Ground state of 33 particles with the inverse-cube repulsion 1/r³ in a 2D harmonic trap

33 identical classical particles move in 2 dimensions, each with the energy U = ρ²/2 at distance ρ from the centre. Each of the 528 pairs adds v = 1/r³, with r the straight-line distance. Enclose the lowest energy E₀ over all configurations.

Bounds are rounded outwards (lower ones down, upper ones up). Gaps come from the printed bounds.

The tangent in r² at r = 2.51 gives v ≥ 0.15809 − 0.015057r² (rounded outwards). As Σ_pairs r² ≤ 33 Σρ², each particle is left with U − 0.496881ρ² ≥ 0, and E₀ ≥ 83.4. A regular 33-gon at ρ = 3.51 has the distances 0.667, 1.329, 1.978, 2.609, 3.217, 3.795, 4.339, 4.844, 5.305, 5.718, 6.079, 6.386, 6.634, 6.822, 6.949, 7.012. Unrounded, they give v = 3.365, 0.4265, 0.1293, 0.05630, 0.03004, 0.01829, 0.01224, 0.008796, 0.006697, 0.005348, 0.004450, 0.003841, 0.003425, 0.003150, 0.002981, 0.002900, with U = 6.16005, so E₀ ≤ 338.

The best of 600 numerical descents (one mirror line), with its particles grouped by ρ, and with distances and energies from the unrounded positions:
particles | ρ | azimuths φ (°) | nearest r | ΣU | Σv within
1 | 0.102 | 217 | 1.073 | 0.005 | 0
6 | 1 to 1.23 | 37 101 162 217 272 333 | 1.07 to 1.09 | 3.613 | 5.774
12 | 1.89 to 2.42 | 6 37 68 99 130 159 189 217 245 275 304 335 | 1.09 to 1.14 | 26.471 | 11.022
14 | 3.03 to 3.3 | 0 24 50 74 97 121 145 174 200 235 260 289 313 337 | 1.15 to 1.18 | 70.333 | 6.477
Pairs between rows add 4.609 (1 with 2), 1.341 (1 with 3), 0.439 (1 with 4), 15.820 (2 with 3), 3.492 (2 with 4), 17.974 (3 with 4). The total, verified and rounded up, gives E₀ ≤ 167.37.

Let K(x, x′) = Σ_m K_m(ρ, ρ′) cos m(φ − φ′). If each K_m is a positive semidefinite form in a few functions of ρ, then Σ_ij K, with i = j included, is a sum of squares. Subtracting it and sharing the one-body terms among the pairs gives E₀ ≥ 528 min [v − 2K(x, x′) + W(x) + W(x′)] with W = [U − K(x, x)]/32. With functions adapted to the trial configuration above, a semidefinite program picks K at sampled positions, and the minimum is then bounded rigorously on small cells, and far out by the growth of U. Its dual, the relaxed optimum, is a pair distribution that no configuration need have. The table gives its (uncertified) particle count and mean ρ in zones cut midway between the rows above. Gaps are relative to 33a|v′(a)| = 70.5, with a = 1.12 the median nearest distance.
functions for m = 0, 1, … | relaxed optimum | lower bound | gap | seconds
4 2 2 1 1 1 | 3.35 at 0.34, 3.76 at 0.94, 22.32 at 2.03, 3.57 at 3.28 | 122.7 | 63% | 5.9
5 3 3 3 2 2 1 1 1 | 0.62 at 0.37, 6.77 at 0.95, 17.07 at 2.12, 8.54 at 3.02 | 145.6 | 31% | 6.4
7 5 5 4 4 3 3 2 2 2 1 1 1 | 0.76 at 0.29, 6.74 at 1.08, 12.31 at 2.08, 13.19 at 3.08 | 161.97 | 7.7% | 9.6
9 7 7 6 6 6 5 5 4 4 3 3 3 2 2 2 1 1 1 | 1 at 0.05, 6.4 at 1.12, 11 at 2.08, 14.6 at 3.14 | 166.21 | 1.6% | 22
11 9 9 8 8 8 7 7 6 6 5 5 4 4 4 3 3 3 2 2 2 1 1 1 | 1 at 0.04, 5.97 at 1.09, 11.45 at 2.07, 14.58 at 3.14 | 166.45 | 1.3% | 43

A harmonic costs nothing on a thin ring where its own sum vanishes. On the trial's largest row, the unrounded angles give Σ_ij cos m(φ − φ′) = 0.52, 0.2, 0.02, 0.1, 0.18, 1.21, 0.7, 0.48, 0.02, 0.27, 0.81, 15.84, 22.34, 47.12 for m = 1 to 14. Of the best kernel's gap of 0.92 (with shares from unrounded values), 11% is the trial's Σ_ij K. Passing from sampled positions to whole cells loses 65%, and the rest is pairs above the minimum.

The number n of particles with ρ < 2.75 is 19 in the trial and 18.42 in the best kernel's relaxed optimum. Once n is fixed, pairs with two, one or no particles there can have separate minima. For n = 19 a new kernel gives 171 × 0.3158418 + 266 × 0.3157249 + 91 × 0.315589 ≥ 166.71. One more kernel is made for n = 0 to 18 together and one for n = 20 to 33 together (81 s in all), and each n takes the best bound from any kernel, the earlier ones included:
n | E, at least
0 to 8 | 167.41
9 | 167.34
10 | 167.28
11 | 167.21
12 | 167.14
13 | 167.08
14 | 167.01
15 | 166.93
16 | 166.86
17 | 166.79
18 to 19 | 166.71
20 | 166.75
21 | 166.78
22 | 166.82
23 | 166.86
24 | 166.89
25 | 166.93
26 | 166.97
27 | 167.00
28 | 167.04
29 | 167.07
30 | 167.11
31 | 167.14
32 | 167.18
33 | 167.21
Bounds above 167.37 rule out all but n = 9 to 33 for a ground state. In all, 166.71 ≤ E₀ ≤ 167.37, a gap of 0.94% against the tangent's 119%.